Is there a complete gap above band 6 of a square lattice with plane group p4gm?

An atom in the infinite continuum has H = −∇² + V with

V = 5 cos x cos y + 2 (sin 3x sin 2y − sin 2x sin 3y).

Lengths are in units of a/2π and energies of (2πħ/a)²/2m, for a square of side a. Reciprocal vectors G = (h, j) have integer entries, and |G|² = h² + j². Bound Δ = min E₇(k) − max E₆(k), over the whole Brillouin zone of the primitive cell.

Bounds are rounded outwards (lower ones down, upper ones up), and squared distances are rounded up. Percentages and bounds on Δ come from the printed numbers, unless marked “before rounding” or “by slope”.

Term by term V ≥ −(5×1 + 2×2) = −9, and subdividing the cell proves V ≥ v = −7.22. Treated as separate oscillators (uncertified), the wells give no gap above band 6, to the digits shown.

well at (in units of π) | per primitive cell | V | curvatures κ | quanta √(2κ) | lowest level
(0.16, 0.84) | 4 | −7.22 | 24.7, 27.6 | 7.03, 7.43 | 0.01
(0.52, 0.26) | 8 | −2.02 | 4.34, 20.0 | 2.95, 6.32 | 2.62

Symmetry and time reversal leave 1/8 of the zone, a triangle with corners Γ = (0, 0), X = (1/2, 0) and M = (1/2, 1/2), where |k|² ≤ 1/2. Plane waves up to a cutoff give upper bounds. On the rest H(k) ≥ d(G) = (|G| − |k|max)² − 7.22. If every d exceeds 1.9, subtracting Σ V|G⟩⟨G|V/(d − 1.9) over them (Schur) gives a lower matrix, whose levels below 1.9 are lower bounds at every k. Where a coarse search puts the edges, the two matrices give:

G² up to | waves | least d | E₆ at Γ | E₇ at Γ
2 | 9 | (√4 − 0.707)² − 7.22 ≈ −5.5 | ≤ 2.001, no lower bound | ≤ 2.001, no lower bound
5 | 21 | (√8 − 0.707)² − 7.22 ≈ −2.7 | ≤ 0.941, no lower bound | ≤ 1.713, no lower bound
13 | 45 | (√16 − 0.707)² − 7.22 ≈ 3.6 | [0.504, 0.865] | [1.192, 1.539]
29 | 97 | (√32 − 0.707)² − 7.22 ≈ 17.3 | [0.7837, 0.7852] | [1.4961, 1.5020]
53 | 177 | (√58 − 0.707)² − 7.22 ≈ 40.5 | [0.784317, 0.784400] | [1.498651, 1.498690]

With 177 waves, the symmetry points and corners show that Δ ≤ 1.499 − 0.784 = 0.715:

k | levels for V = 0 | lower bands, roughly | E₆ | E₇
Γ | 0, 1 (×4), 2 (×4) | −2.44, −2.38, −0.49, −0.49, 0.78 | [0.784, 0.785] | [1.498, 1.499]
X | 1/4 (×2), 5/4 (×4), 9/4 (×2) | −2.41, −2.41, −0.48, −0.48, 0.69 | [0.688, 0.689] | [1.775, 1.776]
M | 1/2 (×4), 5/2 (×8) | −2.41, −2.41, −0.50, −0.50, 0.78 | [0.784, 0.785] | [1.552, 1.553]

In between, use that H(k) − |k|² is affine in k. Cut the domain into six cells and freeze the six lowest states of each centre. Their top Ritz value is at least E₆ and convex in k, so the corners prove E₆ ≤ 0.876:

corners | top Ritz value there
Γ, (1/4, 0), (1/4, 1/4) | 0.876, 0.774, 0.829
(1/4, 0), (3/8, 1/8), (1/4, 1/4) | 0.756, 0.744, 0.834
(1/4, 0), X, (3/8, 1/8) | 0.753, 0.706, 0.742
(1/4, 1/4), X, (1/2, 1/4) | 0.874, 0.733, 0.751
(1/4, 1/4), (1/2, 1/4), (3/8, 3/8) | 0.811, 0.777, 0.801
(3/8, 3/8), (1/2, 1/4), M | 0.801, 0.778, 0.835

For E₇, cut the domain afresh, and in each cell add to the lower matrix a large multiple of the projector on the centre's six lowest states. That has rank six, so the least eigenvalue μ is still at most E₇. For any point c, μ − |k − c|² is concave in k, so its least value at the corners bounds the whole cell. With rounded entries this gives E₇ ≥ 1.435:

corners | μ there | c | squared distance to c | least difference
Γ, (1/4, 0), (1/8, 1/8) | 1.456, 1.589, 1.506 | Γ | 0, 0.063, 0.032 | 1.456
(1/8, 1/8), (1/4, 0), (1/4, 1/4) | 1.506, 1.588, 1.519 | (0.16, 0.16) | 0.003, 0.034, 0.017 | 1.502
(1/4, 0), (3/8, 1/8), (1/4, 1/4) | 1.609, 1.640, 1.481 | (1/4, 1/4) | 0.063, 0.032, 0 | 1.481
(1/4, 0), X, (3/8, 1/8) | 1.611, 1.762, 1.643 | (1/4, 0) | 0, 0.063, 0.032 | 1.611
(1/4, 1/4), X, (1/2, 1/4) | 1.435, 1.737, 1.639 | (1/4, 1/4) | 0, 0.125, 0.063 | 1.435
(1/4, 1/4), (1/2, 1/4), M | 1.520, 1.613, 1.453 | (0.44, 0.44) | 0.073, 0.040, 0.008 | 1.445

Conversely, E₆ ≥ 0.784317 at Γ and E₇ ≤ 1.49869 there too, so Δ ≤ 0.714373. The slack is the distance to that, as a share of its size. Now bisect the worst cell repeatedly, each half keeping its parent's bound if that is better. Here the corner values and distances aren't rounded. For comparison, the last column uses only that √(E + 7.22) has slope at most 1 in k, with at least as many cells.

cells | max E₆ ≤ | min E₇ ≥ | Δ ≥ | slack | time | Δ ≥, by slope
1 + 1 | 1.010 | 1.175 | 0.165 | 77% | 30 ms | −3.483
6 + 6 | 0.876 | 1.435 | 0.559 | 22% | 0.2 s | −1.248
24 + 24 | 0.799 | 1.498 | 0.699 | 2.2% | 0.8 s | −0.269
100 + 24 | 0.7856 | 1.4986 | 0.7130 | 0.19% | 1.5 s | 0.305
400 + 24 | 0.78440 | 1.49864 | 0.71424 | 0.019% | 3.9 s | 0.550

So 0.71424 ≤ Δ ≤ 0.714373, and the gap is complete. Before rounding, the cutoff's uncertainty in the two levels behind the upper bound makes up 96% of this interval. Discarding the cells whose bounds rule them out puts the minimum within 0.0079 of Γ, up to symmetry.

The same proof at other depths gives:

V scaled by | max E₆ | min E₇ | Δ
0.25 | [2.119, 2.122] | [1.659, 1.660] | [−0.463, −0.459]
0.5 | [1.628, 1.629] | [1.852, 1.853] | [0.223, 0.225]
0.75 | [1.148, 1.149] | [1.692, 1.693] | [0.543, 0.545]
1 | [0.784317, 0.78440] | [1.49864, 1.49869] | [0.71424, 0.714373]

The gap opens between 0.25 and 0.5 times this depth.